Two spin-½ fermions on a ring with two barriers

Two spin-½ fermions (ħ = m = 1) move in the continuum on a ring of circumference 10, with −5 ≤ x ≤ 5, in the potential v(x) = 2χ[−1.5, −0.5] + 2χ[0.75, 1.25], where χ is 1 on its interval and 0 elsewhere. They have the Rydberg-dressed repulsion w(r) = 0.5/[1 + (r/2)⁶] along the chord r = (10/π)|sin(πΔx/10)|. E is the lowest singlet without flux. What does a flux Φ of half a quantum do?

Bounds, including those on w and one-particle levels, are rounded outwards (lower ones down, upper ones up). Tabulated gaps come from the printed numbers.

The lowest one-particle levels are:
Φ | orbital | free wavenumber | energy to first order in v | certified at least
0 | 1 | 0 | 0 + 0.300 | 0.069
0 | 2, 3 | ±(1/5)π | 0.197 + 0.300 ± 0.122 | 0.283, 0.568
0 | 4, 5 | ±(2/5)π | 0.790 + 0.300 ± 0.201 | 0.942, 1.143
½ | 1, 2 | ±(1/10)π | 0.049 + 0.300 ± 0.246 | 0.071, 0.272
Dropping w gives E ≥ 2 × 0.069 = 0.138, and w ≥ w(10/π) ≥ 0.028 raises that to 0.166.

A preliminary trial state gives E ≤ 0.41. Bazley's inequality w ≥ P[P(w + c)⁻¹P]⁻¹P − c holds for any projection P and shift c > 0. If P keeps the orbital products with energy under the cutoff 0.41 + c, all others stay at or above 0.41, and a finite matrix gives the bound. For the orbitals (1,1) alone, ⟨w⟩ ≈ 0.337 would become 1/2.182 − 0.2 ≈ 0.258 at c = 0.2. The cutoff 0.61 keeps (1,1), (1,2) and (2,2), where 1/(w + 0.2) ≈ [[2.182, −0.016, −0.720], [−0.016, 1.856, 0.004], [−0.720, 0.004, 2.756]]. From unrounded entries and orbital energies, H becomes [[0.441, 0.004, 0.131], [0.004, 0.693, 0.0003], [0.131, 0.0003, 0.765]], which gives 0.394. The best trial state's main configurations in the first eight orbitals have these uncertified weights.
orbitals | energy | in that matrix's lowest state | in the best trial state
(1,1) | 2 × 0.069 = 0.138 | 0.8889 | 0.8325
(2,2) | 2 × 0.283 = 0.566 | 0.1110 | 0.1087
(1,3) | 0.069 + 0.568 = 0.637 | left out | 0.0562
(3,3) | 2 × 0.568 = 1.136 | left out | 0.0014
(1,4) | 0.069 + 0.942 = 1.011 | left out | 0.0007
all others | – | 0.0001 | 0.0005

Rayleigh–Ritz gives upper bounds, and gaps are relative to w's effect, 0.264.
c | cutoff | states | lower | upper | gap | time
0.2 | 0.61 | 3 | 0.394 | 0.437 | 16% | 50 ms
1 | 1.41 | 9 | 0.4018 | 0.4030 | 0.45% | 50 ms
3 | 3.41 | 24 | 0.40240 | 0.40270 | 0.11% | 60 ms
10 | 10.41 | 82 | 0.402462 | 0.402488 | 0.0098% | 80 ms
30 | 30.41 | 249 | 0.402462 | 0.402487 | 0.0095% | 0.16 s
So 0.402462 ≤ E ≤ 0.402487. Even without w, the enclosures of the orbital energies would leave a gap of 9.8×10⁻⁶. The trial state has ⟨w⟩ ≈ 0.186 and largest natural occupations 1.773, 0.218, 0.009, under 0.001.

The same method encloses the other states.
state | bound without w | main orbitals and weight | lower | upper | minus E
lowest triplet at Φ = 0 | 0.352 | (1,2), 97% | 0.475915 | 0.475944 | [0.073428, 0.073482]
lowest singlet at Φ = ½ | 0.142 | (1,1), 83% | 0.411677 | 0.411697 | [0.009190, 0.009235]
lowest triplet at Φ = ½ | 0.343 | (1,2), 97% | 0.464810 | 0.464844 | [0.062323, 0.062382]
The flux raises the ground state by between 0.009190 and 0.009235. The ground state is a singlet at both fluxes.

Other repulsions give:
w | ground state at Φ = 0 | at Φ = ½ | shift
0.05/[1 + (r/2)⁶] | singlet [0.17247, 0.17249] | singlet [0.17671, 0.17673] | [0.00422, 0.00426]
0.125/[1 + (r/2)⁶] | singlet [0.21958, 0.21960] | singlet [0.22462, 0.22464] | [0.00502, 0.00506]
0.25/[1 + (r/2)⁶] | singlet [0.29057, 0.29059] | singlet [0.29708, 0.29710] | [0.00649, 0.00653]
0.75/[1 + (r/2)⁶] | singlet [0.48051, 0.48055] | singlet [0.49131, 0.49134] | [0.01076, 0.01083]